Classical Heisenberg spins on the trillium lattice, with J₁, J₂ and J₄

The infinite trillium lattice has sites (2,1,−1), (0,0,0), (−1,2,1), (1,−1,2), repeated with periods (4,0,0), (0,4,0) and (0,0,4), with metric R² = x² + y² + z². Each site has a classical unit vector S in three dimensions, and H = Σ J Sᵢ·Sⱼ, counting each pair once, with couplings labelled by symmetry class.

class | R² | example | pairs per site
1 | 6 | (2,1,−1) to (0,0,0) | 3
2 | 14 | (0,0,0) to (3,2,1) | 6
4 | 22 | (0,0,0) to (−3,3,2) | 3

Bound the ground-state energy per site, E₀, for (J₁, J₂, J₄) = (4, −3, −3), (−3, 2, −2), (4, −2, 1) and (3, 1, 1).

Decimal bounds are rounded outwards (lower ones down, upper ones up). The field that saturates the spins is rounded up, and gaps come from the printed bounds.

The Luttinger–Tisza method relaxes |S| = 1 on every site to ⟨|S|²⟩ = 1 on average. The energy is then a quadratic form in Fourier modes, so E₀ ≥ min λ(k), where λ is the lowest eigenvalue of Λ = ½ Σ J e^(ik·r), summed over the separations r from one sublattice to another. Here k·r = ux + vy + wz, and the sublattices are those of (0,0,0), (1,−1,2), (2,1,−1) and (−1,2,1). The nonzero upper entries are
Λ₁₂ = (1/2)J₁(e^(i(u−v+2w)) + e^(i(u−v−2w))) + (1/2)J₂(e^(i(u+3v+2w)) + e^(i(u+3v−2w)) + e^(i(−3u−v+2w)) + e^(i(−3u−v−2w))) + (1/2)J₄(e^(i(−3u+3v+2w)) + e^(i(−3u+3v−2w)))
Λ₁₃ = (1/2)J₁(e^(i(2u+v−w)) + e^(i(−2u+v−w))) + (1/2)J₂(e^(i(2u+v+3w)) + e^(i(2u−3v−w)) + e^(i(−2u+v+3w)) + e^(i(−2u−3v−w))) + (1/2)J₄(e^(i(2u−3v+3w)) + e^(i(−2u−3v+3w)))
Λ₁₄ = (1/2)J₁(e^(i(−u+2v+w)) + e^(i(−u−2v+w))) + (1/2)J₂(e^(i(3u+2v+w)) + e^(i(3u−2v+w)) + e^(i(−u+2v−3w)) + e^(i(−u−2v−3w))) + (1/2)J₄(e^(i(3u+2v−3w)) + e^(i(3u−2v−3w)))
Λ₂₃ = (1/2)J₁(e^(i(u+2v+w)) + e^(i(u−2v+w))) + (1/2)J₂(e^(i(u+2v−3w)) + e^(i(u−2v−3w)) + e^(i(−3u+2v+w)) + e^(i(−3u−2v+w))) + (1/2)J₄(e^(i(−3u+2v−3w)) + e^(i(−3u−2v−3w)))
Λ₂₄ = (1/2)J₁(e^(i(2u−v−w)) + e^(i(−2u−v−w))) + (1/2)J₂(e^(i(2u+3v−w)) + e^(i(2u−v+3w)) + e^(i(−2u+3v−w)) + e^(i(−2u−v+3w))) + (1/2)J₄(e^(i(2u+3v+3w)) + e^(i(−2u+3v+3w)))
Λ₃₄ = (1/2)J₁(e^(i(u+v+2w)) + e^(i(u+v−2w))) + (1/2)J₂(e^(i(u−3v+2w)) + e^(i(u−3v−2w)) + e^(i(−3u+v+2w)) + e^(i(−3u+v−2w))) + (1/2)J₄(e^(i(−3u−3v+2w)) + e^(i(−3u−3v−2w)))

Symmetric points of the zone, with some exact eigenvalues, are:
k₁ = (0°, 0°, 0°): −J₁ − 2J₂ − J₄ (×3), 3J₁ + 6J₂ + 3J₄
k₂ = (45°, 0°, 0°)
k₃ = (45°, 45°, 0°): 2J₂ − J₁ − J₄ (×2), J₁ − 2J₂ + J₄ (×2)
k₄ = (45°, 45°, 45°): 0 (×4)

For (4, −3, −3), in terms of each class's mean C = ⟨Sᵢ·Sⱼ⟩, the energy per site is E = 12C₁ − 18C₂ − 9C₄ ≥ −39. A squared sum of the spins a, b, c, … of a cluster is never negative, and averaging it over the cluster's symmetry images constrains these means. Brackets give the classes of its pairs. Elaborate squares can do better than simple ones, but are listed only where they match the best bound from λ.
On the 5-site cluster a (2,1,−1), b (0,0,0), c (4,0,0), d (1,3,2), e (2,1,3) [ab, ac, de in class 1; ad, bd, be, ce in 2; ae, bc in a further class 3, with R² = 16; cd in 4], ⟨|2d + 2e − a − b − 2c|²⟩ = 14 + 14C₁ − 20C₂ − 8C₄, so L₁ = 7 + 7C₁ − 10C₂ − 4C₄ ≥ 0. So E + 15 = (12/7)L₁ + (6/7)(1 − C₂) + (15/7)(1 − C₄) ≥ 0.
In floating point, λ = −15, −9.8995, −7, 0 at the symmetric points. The least found is −15, at k₁.
Collinear spins at azimuth k·r + φ on the site at r (one φ for each sublattice), with k = (0°, 0°, 0°), φ = (0°, 0°, 0°, 0°), all at polar angle 90° (as whenever none is given), have C = (1, 1, 1) and E = −15. So E₀ = −15. Relative to the size of the upper bound, the gaps were 160% (bonds) and 0 (squares).

For (−3, 2, −2), E = −9C₁ + 12C₂ − 6C₄ ≥ −27.
On the tetrahedron a (2,1,−1), b (0,0,0), c (−1,2,1), d (1,−1,2) [ab, bc, bd in 1; ac, ad, cd in 2], ⟨|a − b + c + d|²⟩ = 4 − 6C₁ + 6C₂, so L₂ = 2 − 3C₁ + 3C₂ ≥ 0.
On a (2,1,−1), b (0,0,0), c (−1,−2,1), d (3,−2,1), e (1,3,2), f (2,1,3) [ab, bc, ef in 1; ad, ae, bd, be, bf, df in 2; af, cd in 3; ac, cf in 4; ce, de in a further class 5, with R² = 30], ⟨|a + b − c + d + e + f|²⟩ = 6 + 2C₁ + 12C₂ − 4C₄, so L₃ = 3 + C₁ + 6C₂ − 2C₄ ≥ 0.
On the tetrahedron a (2,1,−1), b (4,0,0), c (−1,−2,1), d (1,3,2) [ab in 1; ad in 2; ac, bd in 4; bc, cd in 5], ⟨|a − b − c + d|²⟩ = 4 − 2C₁ + 2C₂ − 4C₄, so L₄ = 2 − C₁ + C₂ − 2C₄ ≥ 0. So E + 11 = (16/7)L₂ + (3/7)L₃ + (18/7)L₄ ≥ 0.
Here λ = −3, −1.4142, −9, 0 at the symmetric points. The least found is −9, at k₃. A grid of N steps along each reciprocal period misses at most B(2π/N)²/8, where B sums bounds on Λ's second derivatives in those phases. With B = 177/8, the grids N = 8, 64, 8192 (refined only where needed, in interval arithmetic) each have the least λ = −9, and so prove E₀ ≥ −10.8, −9.027, −9.0001, in 0.7 s.
Coplanar spins with k = (0°, 135°, −45°), φ = (0°, 180°, 180°, −90°) have C = (1/3, −1/3, 1/3) and E = −9. So −9.0001 ≤ E₀ ≤ −9. The gaps were 200% (bonds), 22% (squares) and 0.0011% (Luttinger–Tisza, all from the grid and rounding). The lower bound used only ⟨|S|²⟩ = 1, so it holds for every mode. The uniform mode has eigenvalue −3, so at magnetization M, E ≥ −9.0001 + 6.0001M², and a field h ≥ 12.01, which adds −hM, saturates the spins.

For (4, −2, 1), E = 12C₁ − 12C₂ + 3C₄ ≥ −27.
On the tetrahedron a (−2,1,−1), b (0,0,0), c (−1,2,1), d (1,−1,2) [ab, ac, bc, bd in 1; cd in 2; ad in 4], ⟨|a + b + c + d|²⟩ = 4 + 8C₁ + 2C₂ + 2C₄, so L₅ = 2 + 4C₁ + C₂ + C₄ ≥ 0.
On the tetrahedron a (0,0,0), b (3,2,1), c (1,3,2), d (2,1,3) [bc, bd, cd in 1; ab, ac, ad in 2], ⟨|b + c + d − a|²⟩ = 4 + 6C₁ − 6C₂, so L₆ = 2 + 3C₁ − 3C₂ ≥ 0.
On the tetrahedron a (1,3,−2), b (0,0,0), c (4,0,0), d (1,3,2) [ab, bd in 2; ad, bc in 3; ac, cd in 4], ⟨|a − b + c + d|²⟩ = 4 − 4C₂ + 4C₄, so L₇ = 1 − C₂ + C₄ ≥ 0. So E + 61/6 = (1/2)L₅ + (10/3)L₆ + (5/2)L₇ ≥ 0.
Here λ = −1, −4.2426, −9, 0 at the symmetric points. The least found is −9, at k₃. With B = 153/8, the grids N = 8, 64, 8192 each have the least λ = −9, and so prove E₀ ≥ −10.5, −9.024, −9.0001, in 0.7 s.
Coplanar spins with k = (0°, 45°, 45°), φ = (0°, 180°, 180°, 90°) have C = (−1/3, 1/3, −1/3) and E = −9. So −9.0001 ≤ E₀ ≤ −9. The gaps were 200% (bonds), 13% (squares) and 0.0011% (Luttinger–Tisza, all from the grid and rounding).

For (3, 1, 1), E = 9C₁ + 6C₂ + 3C₄ ≥ −18.
On (1,3,−2), (0,0,0), (3,2,1) [all pairs in class 2], ⟨|a + b + c|²⟩ = 3 + 6C₂, so L₈ = 1 + 2C₂ ≥ 0.
On (1,−1,−2), (0,0,0), (3,2,1) [ab in 1; bc in 2; ac in 4], L₉ = ⟨|a + b + c|²⟩ = 3 + 2C₁ + 2C₂ + 2C₄ ≥ 0. So E + 7 = 2L₅ + (3/2)L₈ + (1/2)L₉ ≥ 0.
Here λ = −6, −2.8284, −2, 0 at the symmetric points. The least found is −6.2821, at k = (7.6°, 0°, 0°). With B = 51/4, the grids N = 8, 64, 8192 have the least λ = −6.2048, −6.2805, −6.2821, and so prove E₀ ≥ −7.19, −6.296, −6.2822, in 3 s.
Coplanar spins with k = (7.6°, 0°, 0°), φ = (0°, −90°, 180°, 90°) have C = (−0.23350, −0.40676, −0.58002) and E ≤ −6.2821. So −6.2822 ≤ E₀ ≤ −6.2821. The gaps were 187% (bonds), 11% (squares) and 0.0016% (Luttinger–Tisza, all from the grid and rounding).